Quantum energy of scalar vibrations on the stacked kagome lattice with two types of bond at T = 1/2

The infinite stacked kagome lattice has sites A, B and C in each cell (r₁,r₂,r₃). With a bare letter meaning cell 0, the bonds of type 1 are the translates of A–A(0,0,1), A–B, A–B(−1,0,0), A–C, A–C(0,−1,0), B–B(0,0,1), B–C and B–C(1,−1,0); those of type 2 are the translates of C–C(0,0,1). Each site has one displacement u, with mass 1 on A, B and 4 on C and a pinning energy (1/2)u². Bonds have energy ½κ(u − u′)², with κ = 1 on type 1 and 2 on type 2. With ħ and Boltzmann's constant 1, bound W, the excess of the quantum over the classical mean energy per mode.

Bounds are rounded outwards (lower ones down, upper ones up), and the gaps between them come from the printed numbers.

W is the mean of g = T(y coth y − 1), y = √x, over the eigenvalues x = ω² of D, the matrix of force constants with each row divided by the mass of its site. As a sum of 2Tx/(x + ν²) over Matsubara frequencies ν, g(x) has derivatives of alternating sign. The absolute entries of D map the site weights (4, 4, 1) to (46, 46, 29/4), at most 23/2 times as much, so x ≤ 23/2, and pinning gives x ≥ 1/4.

Each of the two sites A and B has two springs of 1 to mass 4 and four springs of 1 to mass 1, so Dᵢᵢ = 7 and (D²)ᵢᵢ = 7² + 2×1/4 + 4×1 = 107/2.
Site C has two springs of 2 to mass 4 and four springs of 1 to mass 1, so Dᵢᵢ = 9/4 and (D²)ᵢᵢ = (9/4)² + 2×1/4 + 4×1/4 = 105/16.

For k = 0, 1, …, the moments mₖ = ⟨xᵏ⟩ begin 1, 65/12, 1817/48, 57185/192, 640507/256, 67440745/3072. The means of (23/2 − x)xᵏ begin 73/12, 391/16, 8799/64, 708989/768, 20949221/3072. Those of (x − 1/4)xᵏ begin 31/6, 73/2, 2307/8, 116521/48, 8189903/384, 37151281/192, and with both factors 275/12, 1051/8, 21331/24, 843343/128.

A Gauss, Radau or Lobatto rule replaces the spectrum by a few weighted nodes with the same moments up to order K, fixing none, one or both ends of x's range as nodes. The others are the roots of a polynomial that is orthogonal under the weight which vanishes at those ends. The rule integrates a Hermite interpolant of g, whose remainder has one sign, so rules with a node at 1/4 give lower bounds and the others upper bounds.
K = 1: Lobatto gives (73/135) g(1/4) + (62/135) g(23/2) ≈ 0.022 + 0.551, so W ≥ 0.573.
   Gauss gives g(65/12), so W ≤ 0.687.
K = 2: Radau gives (613/2535) g(1/4) + 0.7582 g(219/31) ≈ 0.010 + 0.638, so W ≥ 0.648.
   Radau gives 0.8130 g(1173/292) + 0.1870 g(23/2) ≈ 0.4384 + 0.2243, so W ≤ 0.663.
K = 3: Lobatto gives 0.1692 g(1/4) + 0.7247 g(3153/550) + (841/7930) g(23/2) ≈ 0.0069 + 0.5198 + 0.1272, so W ≥ 0.6539.
   Gauss, from the roots of 2452x² − 26725x + 51942, gives 0.505649 g(2.53159) + 0.49435 g(8.3677) ≈ 0.184273 + 0.472234, so W ≤ 0.6566.
K = 4: Radau, from the roots of 90828x² − 1161506x + 3135957, gives 0.0991438 g(1/4) + 0.52344 g(3.8727) + 0.377413 g(8.9152) ≈ 0.00406 + 0.27384 + 0.37762, so W ≥ 0.65552.
   Radau, from the roots of 1102104x² − 10396258x + 16855311, gives 0.40854 g(2.0799) + 0.53893 g(7.3532) + 0.052529 g(23/2) ≈ 0.125204 + 0.467714 + 0.063005, so W ≤ 0.65593.

Gaps are relative to the last row's midpoint, W ≈ 0.656.
K | W ≥ | W ≤ | gap/W
5 | 0.655716 | 0.655788 | 0.011%
6 | 0.655759 | 0.655771 | 0.0018%
7 | 0.6557636 | 0.6557658 | 0.00034%
8 | 0.65576489 | 0.65576524 | 5.3×10⁻⁵%
These rules and 16 exact moments took 0.09 s. The Wigner–Kirkwood series begins 65/72 − 1817/4320 + 11437/36288 − 91501/345600 ≈ 0.5326. At K = 8, knowing only x ≤ 23 gives W ≤ 0.65576544, and having no ceiling W ≤ 0.65576574, which multiply the gap by 1.6 and 2.4. A floor of 0 in place of 1/4 gives W ≥ 0.65576486, which multiplies it by 1.09.

Taking diagonal elements on A alone, with moments 1, 7, 107/2, 3473/8, 118061/32, 4164809/128, …, bounds its kinetic energy per coordinate: 0.661736976 ≤ ⟨p²/2m⟩ ≤ 0.661737067, where classically it is 1/4.